Interstitial ordering on the pyrochlore lattice, with V₁, V₂, V₃′ and W

The infinite pyrochlore lattice has sites (0,0,0), (1,1,0), (1,0,1), (0,1,1), repeated with periods (2,2,0), (2,0,2) and (0,2,2), with metric R² = x² + y² + z². Each site has an occupation n = 0 or 1, and H = Σ V nᵢnⱼ + Σ W nᵢnⱼnₖ, counting each pair once, with couplings labelled by symmetry class. The particles model guest atoms in the octahedral sites of a spinel framework, ignoring any lower symmetry of the host. W acts on every image of the triangle (−1,−1,0), (0,0,0), (1,0,1) (6 per site).

class | R² | example | pairs per site
1 | 2 | (0,0,0) to (1,1,0) | 3
2 | 6 | (0,0,0) to (2,−1,1) | 6
3′ | 8 | (0,0,0) to (2,2,0), a site at its midpoint | 3

Bound the least energy per site E₀ at each filling θ from 0 to 1, for (V₁, V₂, V₃′, W) = (6, 2, −3, 1), (12, −2, −4, −3), (8, 3, −2, −3), (10, −5, −2, −1) and (8, −3, 2, 1).

With spatial averages θ = ⟨n⟩, P = ⟨nᵢnⱼ⟩ and T = ⟨nᵢnⱼnₖ⟩, the energy per site is E = 3V₁P₁ + 6V₂P₂ + 3V₃′P₃′ + 6WT. An inequality that holds in every state of a small cluster can be averaged over all the cluster's symmetry images. That makes it a linear constraint on these moments in any configuration, periodic or not. Below, a, b, c, … are the values on a cluster's sites, in order, and brackets give the classes of their pairs. Coexisting domains of two structures attain the chord between their points (θ, E). Kanamori's method proves a chord to be E₀ by writing E minus the chord as a sum of nonnegative terms.

For (6, 2, −3, 1), E = 18P₁ + 12P₂ − 9P₃′ + 6T. A search of periodic cells suggests these structures, with moments (θ, P₁, P₂, P₃′, T):
I: the empty lattice; (0, 0, 0, 0, 0); E = 0
II: particles only where x + y − z ≡ 2 mod 4 (4-site cell); (1/4, 0, 0, 1/4, 0); E = −9/4
III: particles only where x ≡ 0 mod 2 (4-site cell); (1/2, 1/6, 1/6, 1/2, 0); E = 1/2
IV: vacancies only where x + y + z ≡ 0 mod 4 (4-site cell); (3/4, 1/2, 1/2, 3/4, 1/4); E = 39/4
V: the full lattice; (1, 1, 1, 1, 1); E = 27

On the pair a (0,0,0), b (2,2,0) [in class 3′], L₁ = ⟨b(1−a)⟩ = θ − P₃′ ≥ 0.
Chord I–II is exact, as E + 9θ = 9L₁ + 18P₁ + 12P₂ + 6T ≥ 0.
On the right triangle a (0,0,0), b (2,2,0), c (1,0,1) [ac in class 1; bc in 2; ab in 3′], the integer N = b+c−a has ⟨N⟩ = θ and ⟨N²⟩ = 3θ − 2P₁ + 2P₂ − 2P₃′, so N(N−1) ≥ 0 gives L₂ = θ − P₁ + P₂ − P₃′ ≥ 0.
On the tetrahedron a (−1,−1,0), b (0,0,0), c (1,0,1), d (0,1,1) [ab, bc, bd, cd in 1; ac, ad in 2], N = a+b+c+d has ⟨N⟩ = 4θ and ⟨N²⟩ = 4θ + 8P₁ + 4P₂, so (N−1)(N−2) ≥ 0 gives L₃ = 1 − 4θ + 4P₁ + 2P₂ ≥ 0.
Chord II–III is exact, as E − (11θ − 5) = 7L₁ + 2L₂ + 5L₃ + 6T ≥ 0.
On (−1,−1,0), (0,0,0), (1,0,1) [ab, bc in 1; ac in 2; abc in T], L₄ = ⟨(1−a)(1−b)(1−c)⟩ = 1 − 3θ + 2P₁ + P₂ − T ≥ 0.
On the tetrahedron a (−1,−1,0), b (0,0,0), c (1,0,1), d (0,1,1) [ab, cd in class 1; abc, abd in T], L₅ = ⟨abcd + a(1−b)(1−c)(1−d) + (1−a)(1−c)(1−d)⟩ = 1 − 2θ + 2T ≥ 0.
Chord III–IV is exact, as E − (37θ − 18) = 7L₁ + 2L₂ + 10L₄ + 8L₅ ≥ 0.
On (0,0,0), (2,−1,1) [in class 2], L₆ = ⟨(1−a)(1−b)⟩ = 1 − 2θ + P₂ ≥ 0.
On the sites of L₄, ⟨a(1−b)(1−c) + c(1−a)(1−b)⟩ = 2θ − 2P₁ − 2P₂ + 2T, so L₇ = θ − P₁ − P₂ + T ≥ 0.
Chord IV–V is exact, as E − (69θ − 42) = 9L₁ + 24L₄ + 18L₆ + 30L₇ ≥ 0.

So at chemical potential μ the ground state has θ = 1/4 for −9 < μ < 11, θ = 1/2 for 11 < μ < 37 and θ = 3/4 for 37 < μ < 69. A linear program at fixed θ also bounds E₀, starting from the range that the one-site moment leaves each term alone (Fréchet's inequalities). The table gives its bound at the θ of II, III and IV as larger clusters are admitted, and the worst gap there, relative to the 11/2 by which III beats a random arrangement with the same θ, which has E = 6.

θ | 1/4 | 1/2 | 3/4 | gap
each term alone (Fréchet) | −9/4 | −9/2 | 39/4 | 91%
plus L on ≤ 3 sites | −9/4 | 1/2 | 39/4 | 0
plus L on ≤ 4 sites | −9/4 | 1/2 | 39/4 | 0

For (12, −2, −4, −3), E = 36P₁ − 12P₂ − 12P₃′ − 18T. The candidates are:
I: θ = 0, E = 0
II: θ = 1/4, E = −3
V: θ = 1, E = −6

On (−1,−1,0), (0,0,0), (1,0,1) [ab, bc in class 1; abc in T], ⟨ab(1−c) + bc(1−a)⟩ = 2P₁ − 2T, so L₈ = P₁ − T ≥ 0.
On a (2,1,−1), b (0,0,0), c (2,2,0), d (1,0,1), e (0,1,1) [ac, bd, be, de in 1; ab, ad, cd, ce in 2; ae, bc in 3′], N = b+d+e−a−c has ⟨N⟩ = θ and ⟨N²⟩ = 5θ + 8P₁ − 8P₂ − 4P₃′, so N(N−1) ≥ 0 gives L₉ = θ + 2P₁ − 2P₂ − P₃′ ≥ 0.
Chord I–II is exact, as E + 12θ = 6L₁ + 18L₈ + 6L₉ + 6P₁ ≥ 0.
On the tetrahedron a (−1,−1,0), b (0,0,0), c (1,0,1), d (0,1,1) [ab, bc, bd, cd in 1; ac, ad in 2; abc, abd in T], L₁₀ = ⟨ab(1−c)(1−d) + acd(1−b) + bcd(1−a) + (1−a)(1−b)(1−c)(1−d)⟩ = 1 − 4θ + 5P₁ + 2P₂ − 4T ≥ 0.
Chord II–V is exact, as E − (−4θ − 2) = 4L₁ + 10L₈ + 8L₉ + 2L₁₀ ≥ 0.
So θ = 1/4 for −12 < μ < −4. At θ = 1/4 the linear program's bound, with Fréchet's inequalities always kept, drops from −3 to −57/14 without L₈ and −6 without L₉. No other single L matters there.

For (8, 3, −2, −3), E = 24P₁ + 18P₂ − 6P₃′ − 18T. The candidates are:
I: θ = 0, E = 0
II: θ = 1/4, E = −3/2
III: θ = 1/2, E = 4
V: θ = 1, E = 18

Chord I–II is exact, as E + 6θ = 6L₁ + 18L₈ + 6P₁ + 18P₂ ≥ 0.
On a (2,1,−1), b (0,0,0), c (1,1,0), d (2,2,0), e (1,0,1), add these lines, whose means follow the arrows:
  −(b + d) − 4(a + c + e) → −14θ
  4(ac + ce) + 2(bc + cd) + ad + be → 14P₁
  4ae + 3(ab + de) → 10P₂
  −2bd → −2P₃′
  −4(abc + ace + cde) → −12T
Over 2⁵ states the least sum is −4, so L₁₁ = 2 − 7θ + 7P₁ + 5P₂ − P₃′ − 6T ≥ 0.
Chord II–III is exact, as E − (22θ − 7) = 2L₁ + L₂ + L₃ + 3L₁₁ ≥ 0.
Chord III–V is exact, as E − (28θ − 10) = 2L₁ + 2L₂ + 6L₄ + 2L₁₁ ≥ 0.
So θ = 1/4 for −6 < μ < 22 and θ = 1/2 for 22 < μ < 28.

For (10, −5, −2, −1), E = 30P₁ − 30P₂ − 6P₃′ − 6T. The candidates are:
I: θ = 0, E = 0
VI: particles only at (0,0,0), (2,3,1), (3,1,2), (1,2,3), with periods (4,0,0), (0,4,0), (0,0,4) (16-site cell); (1/4, 0, 1/8, 0, 0); E = −15/4
V: θ = 1, E = −12

On (0,0,0), (1,1,0), (2,−1,1) [ab in 1; ac, bc in 2], (a+b−c)(a+b−c−1) ≥ 0 gives L₁₂ = θ + P₁ − 2P₂ ≥ 0.
Chord I–VI is exact, as E + 15θ = 6L₈ + 6L₉ + 9L₁₂ + 3P₁ ≥ 0.
On a (2,1,−1), b (1,2,−1), c (0,0,0), d (1,1,0), e (2,2,0), f (1,0,1), g (0,1,1), add:
  −(a + b + c + e + f + g) − 2d → −8θ
  2(ad + bd + cd + de + df + dg) + ab + ae + be + cf + cg + fg → 18P₁
  −2(acd + adf + bcd + bdg + def + deg) → −12T
Over 2⁷ states the least sum is −2, so L₁₃ = 1 − 4θ + 9P₁ − 6T ≥ 0.
Chord VI–V is exact, as E − (−11θ − 1) = 6L₉ + 9L₁₂ + L₁₃ ≥ 0.
So θ = 1/4 for −15 < μ < −11. At θ = 1/4 the linear program's bound drops from −15/4 to −21/4 without L₉ and −9/2 without L₁₂. No other single L matters there.

For (8, −3, 2, 1), E = 24P₁ − 18P₂ + 6P₃′ + 6T. The candidates are:
I: θ = 0, E = 0
VI: θ = 1/4, E = −9/4
VII: particles only where 2x + y ≡ 0, 1 mod 4 (8-site cell); (1/2, 1/6, 1/3, 1/6, 1/12); E = −1/2
VIII: vacancies only at (0,0,0), (3,2,1), (1,3,2), (2,1,3), with periods (4,0,0), (0,4,0), (0,0,4) (16-site cell); (3/4, 1/2, 5/8, 1/2, 3/8); E = 6
V: θ = 1, E = 18

Chord I–VI is exact, as E + 9θ = 9L₁₂ + 15P₁ + 6P₃′ + 6T ≥ 0.
On the regular tetrahedron a (0,0,0), b (1,1,0), c (1,0,1), d (0,1,1) [all pairs in class 1], N = a+b+c+d has ⟨N⟩ = 4θ and ⟨N²⟩ = 4θ + 12P₁, so (N−1)(N−2) ≥ 0 gives L₁₄ = 1 − 4θ + 6P₁ ≥ 0.
On the tetrahedron a (−1,−1,0), b (0,0,0), c (1,0,1), d (0,1,1) [ab, cd in 1; ac, ad in 2; abc, abd in T], L₁₅ = ⟨abcd + a(1−b)(1−c)(1−d) + cd(1−a)⟩ = θ − 2P₂ + 2T ≥ 0.
On a (0,−1,−1), b (3,0,−1), c (1,2,−1), d (0,0,0), e (1,1,0), f (2,2,0), g (1,0,1), k (0,1,1), add:
  2(e + f) + a + b + c + k → 8θ
  3ef + de + eg − (cf + gk) − 3ek → 0, in class 1
  −(ag + cd + ck) − 2fk − 3(ae + be + bf) → −14P₂
  3ak + bc + cg + df → 6P₃′
  2ab − (ac + bd) → 0, in a further class 4, with R² = 10
  2bk − 2af → 0, in a further class 5, with R² = 14
Over 2⁸ states the least sum is 0, so L₁₆ = 4θ − 7P₂ + 3P₃′ ≥ 0.
On a (3,−1,0), b (0,0,0), c (1,1,0), d (2,2,0), e (2,−1,1), f (1,0,1), g (0,1,1), k (1,−1,2), l (2,0,2), add:
  a + g − d − 2(b + e + f + k + l) − 4c → −13θ
  3(bf + cf + ef + fg) + 2(bc + cd + cg + fl) + ae + bg + ek + el + kl − fk → 24P₁
  ce + cl − al − 2(df + dg) − 3(af + gk) → −9P₂
  4ak + 2bl + bd + ck + eg → 9P₃′
  3ad − de − 2ab → 0, in class 4
  3dk − 3ag → 0, in class 5
  fgk + fgl − (ael + bfk) − 2(bef + cdg + cef) → −6T
Over 2⁹ states the least sum is −5, so L₁₇ = 5 − 13θ + 24P₁ − 9P₂ + 9P₃′ − 6T ≥ 0.
Chord VI–VII is not proved: E − (7θ − 13/3) = (8/3)L₁₄ + 4L₁₅ + L₁₆ + (1/3)L₁₇ ≥ 0 falls 1/3 short.
On the sites of L₁₄, N = a+b+c+d has ⟨N⟩ = 4θ and ⟨N²⟩ = 4θ + 12P₁, so (N−2)(N−3) ≥ 0 gives L₁₈ = 3 − 8θ + 6P₁ ≥ 0.
On the sites of L₁₇, add:
  g − (c + k + l) → −2θ
  3fg + bc + ek + fl − 2fk → 4P₁
  −(al + bk + ce) − 2(af + be + df + gk) − 3dg → −14P₂
  3ak + bd + bl + eg → 6P₃′
  2ad − (ab + de) → 0, in class 4
  2dk − 2ag → 0, in class 5
  ael + bef + cdg + cef → 4T
Over 2⁹ states the least sum is −4, so L₁₉ = 2 − θ + 2P₁ − 7P₂ + 3P₃′ + 2T ≥ 0.
On a (2,1,−1), b (3,−1,0), c (0,0,0), d (1,1,0), e (2,2,0), f (2,−1,1), g (1,0,1), k (0,1,1), l (1,−1,2), m (2,0,2), add:
  3g + 2k + c + m → 7θ
  ad + bf + dk + fl + gk − (dg + fg) − 3gl → 0, in class 1
  ab − (ac + ag + bm + cf + cl + df + dm + km) − 2(eg + ek) − 3(bg + kl) → −17P₂
  3bl + ak + cm → 5P₃′
  2be − (am + bc) → 0, in class 4
  2el − 2bk → 0, in class 5
  cfg + cgl + dfg + dgm + gkl + gkm → 6T
Over 2¹⁰ states the least sum is −1, so L₂₀ = 1 + 7θ − 17P₂ + 5P₃′ + 6T ≥ 0.
On a cluster of 10 sites, optimized weights (not listed), checked on all 2¹⁰ states, give L₂₁ = 14 + 12θ + 11P₁ − 82P₂ + 27P₃′ + 28T ≥ 0.
Chord VII–VIII is not proved: E − (26θ − 924/67) = (3/67)L₁₆ + (485/134)L₁₈ + (21/134)L₁₉ + (15/134)L₂₀ + (12/67)L₂₁ ≥ 0 falls 39/134 short, at moments (39/67, 37/134, 57/134, 29/134, 12/67) for which no structure was found.
On the sites of L₁, L₂₂ = ⟨(1−a)(1−b)⟩ = 1 − 2θ + P₃′ ≥ 0.
Chord VIII–V is exact, as E − (48θ − 30) = 18L₄ + 24L₇ + 6L₉ + 12L₂₂ ≥ 0.
At θ = 1/2 the linear program's bound drops from −3/4 to −263/330 without L₂₀. No other single L matters there.

The searches whose results were kept took 3 s.